Heisenberg star of four spins with a staggered mode

With Pauli matrices X, Y, Z, and no cut-off on the quanta, whose energy is the unit,
H = h + a†a + gV(a + a†), g = 0.2,
h = 0.5(X₁ + X₂ + X₃ + X₄) + 0.5(X₁X₂ + Y₁Y₂ + Z₁Z₂ + X₁X₃ + Y₁Y₃ + Z₁Z₃ + X₁X₄ + Y₁Y₄ + Z₁Z₄),
V = Z₁ − Z₂ − Z₃ − Z₄.
Enclose the lowest energy E.

Bounds, which may include a small safety margin, are rounded outwards (lower ones down, upper ones up). Gaps come from the printed numbers.

h has the lowest level −3.500. With |A|² = A†A, dropping |a + gV|² leaves h − 0.04V² ≥ −3.842, where
V² = 4 − 2(Z₁Z₂ + Z₁Z₃ + Z₁Z₄ − Z₂Z₃ − Z₂Z₄ − Z₃Z₄).
The bound ignores the commutators
C = [h, V] = −i(Y₁ − Y₂ − Y₃ − Y₄) + 2i(X₁Y₂ − Y₁X₂ + X₁Y₃ − Y₁X₃ + X₁Y₄ − Y₁X₄),
D = [V, C] = −2(X₁ + X₂ + X₃ + X₄) − 8(X₁X₂ + Y₁Y₂ + X₁X₃ + Y₁Y₃ + X₁X₄ + Y₁Y₄),
C†C = 28 + 12X₁ + 4(X₂ + X₃ + X₄) − 2(Y₁Y₂ + Y₁Y₃ + Y₁Y₄) − 8(Z₁Z₂ + Z₁Z₃ + Z₁Z₄ − X₂X₃ − X₂X₄ − X₃X₄) + 10(Y₂Y₃ + Y₂Y₄ + Y₃Y₄) + 8(X₁Y₂Y₃ + X₁Y₂Y₄ + X₁Y₃Y₄) − 4(Y₁X₂Y₃ + Y₁Y₂X₃ + Y₁X₂Y₄ + Y₁Y₂X₄ + Y₁X₃Y₄ + Y₁Y₃X₄).

Eigenstates have ⟨[H, Va]⟩ = ⟨(C − V)a − gV²⟩ = 0. Adding cg times this and its adjoint turns the square into |a + g(1 − c)V − gcC|², and leaves h − g²[(1 + c²)V² − c(1 − c)D + c²C†C]. Its lowest level, a lower bound on E for any c, is at least −3.753 at c = 0.1, −3.733 at 0.15, −3.729 at 0.2, −3.740 at 0.25 and −3.767 at 0.3 (near the best of eleven values tried, 10 ms in all). For c = 0.2 the operator is
h − 0.0416V² + 0.0064D − 0.0016C†C = −0.2112 + 0.468X₁ + 0.4808(X₂ + X₃ + X₄) + 0.4488(X₁X₂ + X₁X₃ + X₁X₄) + 0.452(Y₁Y₂ + Y₁Y₃ + Y₁Y₄) + 0.596(Z₁Z₂ + Z₁Z₃ + Z₁Z₄) − 0.0128(X₂X₃ + X₂X₄ + X₃X₄) − 0.016(Y₂Y₃ + Y₂Y₄ + Y₃Y₄) − 0.0832(Z₂Z₃ + Z₂Z₄ + Z₃Z₄) − 0.0128(X₁Y₂Y₃ + X₁Y₂Y₄ + X₁Y₃Y₄) + 0.0064(Y₁X₂Y₃ + Y₁Y₂X₃ + Y₁X₂Y₄ + Y₁Y₂X₄ + Y₁X₃Y₄ + Y₁Y₃X₄).

The adiabatic bound works with the coordinate q = (a + a†)/2 instead. The zero-point energy of an oscillator of frequency κ gives a†a ≥ (1 − κ²)q² − (1 − κ)/2, and what is left can be minimized at each q. The lowest level of h + 0.4qV is concave in q, so it lies above its chords, and its slope is at most 1.6 in size. At q = 0, ±0.2, …, ±1 it is at least −3.501, −3.536, −3.636, −3.787, −3.976, −4.192. With κ = 0.55 the worst piece is −3.22 − 0.945q + 0.6975q² − 0.225, at q ≈ 0.677, so E ≥ −3.766. A finer and wider grid gives −3.762 at κ = 0.55, and a coherent state at q = 0 gives E ≤ −3.499.

Ritz gives −3.621 with 1 quantum, −3.6439 with 2 and −3.648281 with 4. From below, E ≥ x if every 16×16 pivot Fₙ = h + n − x − (n + 1)g²VFₙ₊₁⁻¹V is positive, where a completed square shows Fₙ ≥ n/2 for large n. With that and Ritz at 15 quanta, E is in [−3.6483422, −3.6483421] (50 ms). Relative to the shift from h's level (≈ 0.148) the gaps are 131% (square), 54% (commutator) and 77% (adiabatic).

uncertified means | h | V² | D | C†C
lowest level at c = 0 | −3.48 | 9.10 | 30.29 | 40.39
at c = 0.2 | −3.47 | 9.36 | 29.79 | 39.61
Ritz state, with ⟨a†a⟩ ≈ 0.10 | −3.39 | 9.10 | 29.53 | 43.79

As g varies, with the lower bounds on the left:
g | square | commutator (c) | adiabatic (κ) | E | coherent state
0.05 | −3.521 | −3.513 (0.2) | −3.516 (0.97) | [−3.508, −3.507] | −3.499
0.1 | −3.582 | −3.552 (0.2) | −3.561 (0.88) | [−3.533, −3.532] | −3.499
0.15 | −3.687 | −3.621 (0.2) | −3.637 (0.75) | [−3.577, −3.576] | −3.499
0.2 | −3.842 | −3.729 (0.2) | −3.762 (0.55) | [−3.649, −3.648] | −3.499
0.3 | −4.333 | −4.123 (0.15) | −4.244 (0.25) | [−3.952, −3.951] | −3.804
0.4 | −5.133 | −4.881 (0.15) | −5.137 (0.1) | [−4.706, −4.705] | −4.663